Ising model on the ruby lattice, with J₁, J₂, J₃, J₄, J₅ and h

The infinite ruby lattice has sites (−1,−1), (2,−1), (1,1), (3,1), (−1,2), (1,3), repeated with periods (5,0) and (0,5), with metric R² = x² + xy + y². Each site has a spin σ = ±1, and H = Σ J σᵢσⱼ − Σ h σᵢ, counting each pair once, with couplings labelled by symmetry class.

class | R² | example | pairs per site
1 | 3 | (2,−1) to (1,1) | 1
2 | 4 | (1,1) to (3,1) | 1
3 | 7 | (4,−1) to (1,1) | 1
4 | 9 | (−2,1) to (1,1) | 1
5 | 12 | (−1,−1) to (1,1) | 1/2

Bound the ground-state energy per site, E₀, for (J₁, J₂, J₃, J₄, J₅, h) = (−20, 22, 4, 9, 14, 45), (10, 4, 10, 6, −3, 16), (4, 3, 1, 1, −1, 15), (3, 1, 1, 1, 1, 11), (8, −1, 1, 1, −2, 15) and (3, −2, 2, 2, 1, 7).

With spatial averages M = ⟨σ⟩ and C = ⟨σᵢσⱼ⟩, the energy per site is E = J₁C₁ + J₂C₂ + J₃C₃ + J₄C₄ + (1/2)J₅C₅ − hM. An inequality that holds in every state of a small cluster can be averaged over all the cluster's symmetry images. That makes it a linear constraint on these moments in any configuration, periodic or not. Below, a, b, c, … are the values on a cluster's sites, in order, and brackets give the classes of their pairs. Each step adds a constraint that the last optimum violates, and minimizes E again. The steps were picked from a wider search, with the final certificate known.

For (−20, 22, 4, 9, 14, 45), E = −45M − 20C₁ + 22C₂ + 4C₃ + 9C₄ + 7C₅. Term by term, E ≥ −107 at the moments (M, C₁, C₂, C₃, C₄, C₅) = (1, 1, −1, −1, −1, −1).
On the pair a (1,1), b (3,1) [in class 2], L₁ = ⟨(1−a)(1−b)⟩ = 1 − 2M + C₂ ≥ 0. It was −2 at the last optimum; now linear programming gives E ≥ −63 at (1, 1, 1, −1, −1, −1).
On (−1,−1), (1,1) [in class 5], L₂ = ⟨(1−a)(1−b)⟩ = 1 − 2M + C₅ ≥ 0. It was −2; now E ≥ −62 at (0, 1, −1, −1, −1, −1).
On the triangle a (−2,1), b (1,1), c (−1,2) [ac, bc in class 1; ab in 4], ⟨(a+b−c)²⟩ = 3 − 4C₁ + 2C₄ ≥ 1, as the sum is odd, so L₃ = 1 − 2C₁ + C₄ ≥ 0. It was −2; now E ≥ −44 at (0, 1, −1, −1, 1, −1).
On (1,1), (3,1), (1,3) [all pairs in class 2], (a+b+c)² ≥ 1 gives L₄ = 1 + 3C₂ ≥ 0. It was −2; now E ≥ −119/3 at (1/3, 1, −1/3, −1, 1, −1/3).
On (4,−1), (1,1) [in class 3], L₅ = ⟨(1−a)(1−b)⟩ = 1 − 2M + C₃ ≥ 0. It was −2/3; now E ≥ −37 at (1/3, 1, −1/3, −1/3, 1, −1/3).
On (2,−1), (−2,1), (1,1) [ac in 1; bc in 4; ab in 5], (a+b−c)² ≥ 1 gives L₆ = 1 − C₁ − C₄ + C₅ ≥ 0. It was −4/3; now E ≥ −325/9 at (1/3, 5/9, −1/3, −1/3, 1/9, −1/3).
The certificate is E + 325/9 = (73/6)L₁ + (19/3)L₂ + (29/3)L₃ + (59/18)L₄ + 4L₅ + (2/3)L₆, in which no term is negative. From above, a search of periodic cells suggests σ = −1 only at (−1,−6), (3,−4), (−1,−3), (1,3), (−1,4), (3,6), with periods (5,0), (−5,15) (18-site cell). Per cell 4 of 18, 12 of 18, 12 of 18, 8 of 18 and 6 of 9 pairs are antiparallel, which matches the optimum, so E₀ = −325/9.
Relative to the ordering energy (a uniformly random configuration’s energy minus this one’s), 325/9, the gap went 196%, 74%, 72%, 22%, 9.8%, 2.5%, 0, and dropping one constraint reopens it to 45% (L₁), 12% (L₂), 52% (L₃), 18% (L₄), 7.4% (L₅) or 2.5% (L₆). For general couplings the multipliers are (3h − 2J₁ − 6J₃ − 4J₄ − 3J₅)/6 on L₁, (2J₁ + 4J₄ + 3J₅)/6 on L₂, (J₄ − J₁)/3 on L₃, (2J₁ + 6J₂ + 6J₃ + 4J₄ + 3J₅ − 3h)/18 on L₄, J₃ on L₅ and (−J₁ − 2J₄)/3 on L₆. Varying J₃ alone, the proof holds for 0 ≤ J₃ ≤ 97/6. Above 97/6 the structure is beaten by σ = −1 only where y ≡ 1, 2 mod 5 (6-site cell), with moments (0, 1/3, −1/3, −1, −1/3, −1).

For (10, 4, 10, 6, −3, 16), E = −16M + 10C₁ + 4C₂ + 10C₃ + 6C₄ − (3/2)C₅. With L₁ to L₆, E ≥ −173/6 at (0, −1, −1/3, −1, −1, 1).
On the sites of L₃, (a+b+c)² ≥ 1 gives L₇ = 1 + 2C₁ + C₄ ≥ 0. It was −2; now E ≥ −113/6 at (0, 0, −1/3, −1, −1, 1).
On (1,−2), (−2,1), (1,1) [all pairs in class 4], (a+b+c)² ≥ 1 gives L₈ = 1 + 3C₄ ≥ 0. It was −2; now E ≥ −109/6 at (0, −1/3, −1/3, −1, −1/3, 1).
On (2,−1), (1,1), (3,1) [ab in 1; bc in 2; ac in 3], (a+b+c)² ≥ 1 gives L₉ = 1 + C₁ + C₂ + C₃ ≥ 0. It was −2/3; now E ≥ −101/6 at (1/3, −1/3, −1/3, −1/3, −1/3, 1).
On the rectangle a (2,−1), b (4,−1), c (1,1), d (3,1) [ac, bd in 1; ab, cd in 2; ad, bc in 3], ⟨(a+b+c+d−1)²⟩ = 5 − 8M + 4C₁ + 4C₂ + 4C₃ ≥ 1, so L₁₀ = 1 − 2M + C₁ + C₂ + C₃ ≥ 0. It was −2/3; now E ≥ −31/2 at (0, −1/3, 1/3, −1, −1/3, 1).
On a (1,3), b (3,1), c (2,−1), d (−1,2) [ab in 2; bc, da in 3; cd in 4], one of a = b, b ≠ c, c ≠ d, d ≠ a must fail. Their failure rates obey (1 − C₂)/2 + 2(1 + C₃)/2 + (1 + C₄)/2 ≥ 1, or L₁₁ = 2 − C₂ + 2C₃ + C₄ ≥ 0. It was −2/3; now E ≥ −89/6 at (1/6, −1/3, 1/3, −2/3, −1/3, 1).
The certificate is E + 89/6 = 3L₅ + (5/2)L₇ + (5/6)L₈ + 5L₁₀ + L₁₁ + (3/2)(1 − C₅). Take σ = −1 only at (−1,−3), (4,−3), (−3,−1), (−1,−1), (1,1), (3,1), (1,3), (6,3), (−3,4), (3,6), with periods (10,0), (0,10) (24-site cell). Per cell 16 of 24, 8 of 24, 20 of 24, 16 of 24 and 0 of 12 pairs are antiparallel, which matches the optimum, so E₀ = −89/6.
Relative to the ordering energy, 89/6, the gap went 94%, 27%, 22%, 13%, 4.5%, 0, and dropping one constraint reopens it to 13% (L₅), 22% (L₇), 11% (L₈), 13% (L₁₀) or 4.5% (L₁₁). The simpler choice of σ = −1 only at (4,−3), (−1,−1), (1,1), (3,1), (1,3), (−3,4), with periods (5,5), (−5,10) (18-site cell) has moments (1/3, −1/3, 1/3, −1/3, −1/3, 1), so the certificate's nonzero term is L₁₁ = 2/3, and it lies 2/3 above the lower bound.

For (4, 3, 1, 1, −1, 15), E = −15M + 4C₁ + 3C₂ + C₃ + C₄ − (1/2)C₅. With L₁ to L₁₁, E ≥ −29/2 at (1, −1, 1, 1, 1, 1).
On (2,−1), (1,1) [in class 1], L₁₂ = ⟨(1−a)(1−b)⟩ = 1 − 2M + C₁ ≥ 0. It was −2; now E ≥ −25/3 at (1/2, 0, 0, 0, −1/3, 1).
On (−2,1), (1,1) [in class 4], L₁₃ = ⟨(1−a)(1−b)⟩ = 1 − 2M + C₄ ≥ 0. It was −1/3; now E ≥ −8 at (1/2, 0, 0, 0, 0, 1).
The certificate is E + 8 = (9/4)L₁ + (1/4)L₅ + (3/4)L₁₀ + (13/4)L₁₂ + L₁₃ + (1/2)(1 − C₅). Take σ = −1 only at (6,−2), (−1,−1), (1,1), (4,2), (−3,4), (3,6), with periods (10,0), (0,10) (24-site cell). Per cell 12 of 24, 12 of 24, 12 of 24, 12 of 24 and 0 of 12 pairs are antiparallel, which matches the optimum, so E₀ = −8.
Relative to the ordering energy, 8, the gap went 81%, 4.2%, 0, and dropping one constraint reopens it to 31% (L₁), 6.3% (L₅), 6.3% (L₁₀), 81% (L₁₂) or 4.2% (L₁₃). As C₁ = −(1/2)L₁ − (1/2)L₅ + (1/2)L₁₀ + (1/2)L₁₂, any configuration within ε of E₀ has −2ε ≤ C₁ ≤ (2/3)ε.

For (3, 1, 1, 1, 1, 11), E = −11M + 3C₁ + C₂ + C₃ + C₄ + (1/2)C₅. With L₁ to L₁₃, E ≥ −11/2 at (1/2, 0, 0, 0, 0, 0).
On a (1,−2), b (2,−1), c (−2,1), d (1,1), e (−1,2) [ab, bd, ce, de in 1; ac, ad, be, cd in 4; ae, bc in 5], ⟨(a+b+c+d+e−2)²⟩ = 9 − 20M + 8C₁ + 8C₄ + 4C₅ ≥ 1, so L₁₄ = 2 − 5M + 2C₁ + 2C₄ + C₅ ≥ 0. It was −1/2; now E ≥ −53/10 at (3/5, 1/5, 1/5, 1/5, 1/5, 1/5).
On the regular hexagon a (1,−2), b (−1,−1), c (2,−1), d (−2,1), e (1,1), f (−1,2) [ab, ac, bd, ce, df, ef in 1; ad, ae, bc, bf, cf, de in 4; af, be, cd in 5], ⟨(a+b+c+d+e+f−3)²⟩ = 15 − 36M + 12C₁ + 12C₄ + 6C₅ ≥ 1, so L₁₅ = 7 − 18M + 6C₁ + 6C₄ + 3C₅ ≥ 0. It was −4/5; now E ≥ −31/6 at (2/3, 1/3, 1/3, 1/3, 1/3, 1/3).
The certificate is E + 31/6 = L₁ + L₅ + 2L₁₂ + (1/6)L₁₅. Take σ = −1 only at (1,−2), (1,1), (2,4), with periods (5,0), (−5,10) (12-site cell). Per cell 6 of 12, 6 of 12, 6 of 12, 4 of 12 and 3 of 6 pairs are antiparallel, and the moments are (1/2, 0, 0, 0, 1/3, 0), so E₀ = −31/6.
Relative to the ordering energy, 31/6, the gap went 6.5%, 2.6%, 0, and dropping one constraint reopens it to 13% (L₁), 26% (L₅), 36% (L₁₂) or 2.6% (L₁₅). In this structure (1,8) and its periodic copies can each change at no cost, and no two share a term, so the residual entropy is at least (1/12) ln 2 per site.

For (8, −1, 1, 1, −2, 15), E = −15M + 8C₁ − C₂ + C₃ + C₄ − C₅. With L₁ to L₁₅, E ≥ −31/3 at (1/3, −1/3, 1, −1/3, −1/3, 1).
On a (2,−1), b (4,−1), c (1,1), d (−1,2), e (4,2), f (1,3), g (−1,4), add these lines, whose means follow the arrows:
  −(b + c + e + g) → −4M
  −(cf + dg) − 2ab → −4C₂
  bc + cg + ef → 3C₃
  2ad + be → 3C₄
  eg − bd → 0, in a further class 7, with R² = 19
Over 2⁷ states the least sum is −6, so L₁₆ = 6 − 4M − 4C₂ + 3C₃ + 3C₄ ≥ 0. It was −4/3; now E ≥ −51/5 at (1/5, −3/5, 1, −3/5, 1/5, 1).
On the sites of L₆, (a−b+c)² ≥ 1 gives L₁₇ = 1 + C₁ − C₄ − C₅ ≥ 0. It was −4/5; now E ≥ −10 at (1/3, −1/3, 2/3, −1/3, −1/3, 1).
The certificate is E + 10 = (1/4)L₅ + (1/2)L₇ + (27/4)L₁₂ + (1/4)L₁₆ + (1/4)L₁₇ + (3/4)(1 − C₅). Take σ = −1 only at (−1,−3), (−3,−1), (−1,−1), (1,1), (3,1), (1,3), (−3,4), (3,6), with periods (10,0), (0,10) (24-site cell). Per cell 16 of 24, 4 of 24, 16 of 24, 16 of 24 and 0 of 12 pairs are antiparallel, which matches the optimum, so E₀ = −10.
Relative to the ordering energy, 10, the gap went 3.3%, 2.0%, 0, and dropping one constraint reopens it to 0.48% (L₅), 6.7% (L₁₂), 3.3% (L₁₆) or 2.0% (L₁₇). Dropping just L₇ costs nothing. For general couplings the multipliers are (3J₂ + 4J₃)/4 on L₅, (2J₁ + 2J₂ + 2J₃ + 2J₄ − h)/6 on L₇, (2h − J₂ − 4J₃)/4 on L₁₂, −J₂/4 on L₁₆, (4J₁ − 5J₂ + 4J₃ − 8J₄ − 2h)/12 on L₁₇ and (5J₂ + 8J₄ + 2h − 4J₁ − 4J₃ − 6J₅)/12 on (1 − C₅). Varying h alone, the proof holds for 21/2 ≤ h ≤ 33/2.

For (3, −2, 2, 2, 1, 7), E = −7M + 3C₁ − 2C₂ + 2C₃ + 2C₄ + (1/2)C₅. With L₁ to L₁₇, E ≥ −61/10 at (1/5, −3/5, 1, −3/5, 1/5, −1/5).
On the sites of L₁₅, ⟨(a+b+c+d+e+f−1)²⟩ = 7 − 12M + 12C₁ + 12C₄ + 6C₅ ≥ 1, so L₁₈ = 1 − 2M + 2C₁ + 2C₄ + C₅ ≥ 0. It was −2/5; now E ≥ −59/10 at (1/5, −3/5, 1, −3/5, 1/5, 1/5).
On a cluster of 15 sites, optimized weights (not listed), checked on all 2¹⁵ states, give L₁₉ = 38 − 16M + 39C₁ − 22C₂ − 15C₃ + 6C₄ − 6C₅ ≥ 0. It was −8/5; now E ≥ −2977/510 at (1/5, −29/51, 1, −3/5, 1/5, 7/51).
On the sites of L₉, (a−b+c)² ≥ 1 gives L₂₀ = 1 − C₁ − C₂ + C₃ ≥ 0. It was −8/255; now E ≥ −35/6 at (1/4, −1/2, 1, −1/2, 1/6, 1/6).
The certificate is E + 35/6 = (9/4)L₅ + (1/12)L₁₆ + (3/4)L₁₈ + (1/24)L₁₉ + (1/8)L₂₀ + (5/8)(1 − C₂). Take σ = −1 only where 19x − y ≡ 1, 3, 6, 8, 12, 14, 26, 28, 32, 34, 37, 39 mod 40 (48-site cell). Per cell 36 of 48, 0 of 48, 36 of 48, 20 of 48 and 10 of 24 pairs are antiparallel, which matches the optimum, so E₀ = −35/6.
Relative to the ordering energy, 35/6, the gap went 4.6%, 1.1%, 0.067%, 0, and dropping one constraint reopens it to 1.0% (L₅), 0.70% (L₁₆), 4.6% (L₁₈), 1.1% (L₁₉) or 0.067% (L₂₀). As C₁ = −1/2 − (1/8)L₅ − (3/8)L₁₆ + (3/8)L₁₈ + (1/16)L₁₉ + (35/16)L₂₀ − (33/16)(1 − C₂), any configuration within ε of E₀ has −1/2 − (9/2)ε ≤ C₁ ≤ −1/2 + (35/2)ε.

The searches whose results were kept took 2 s.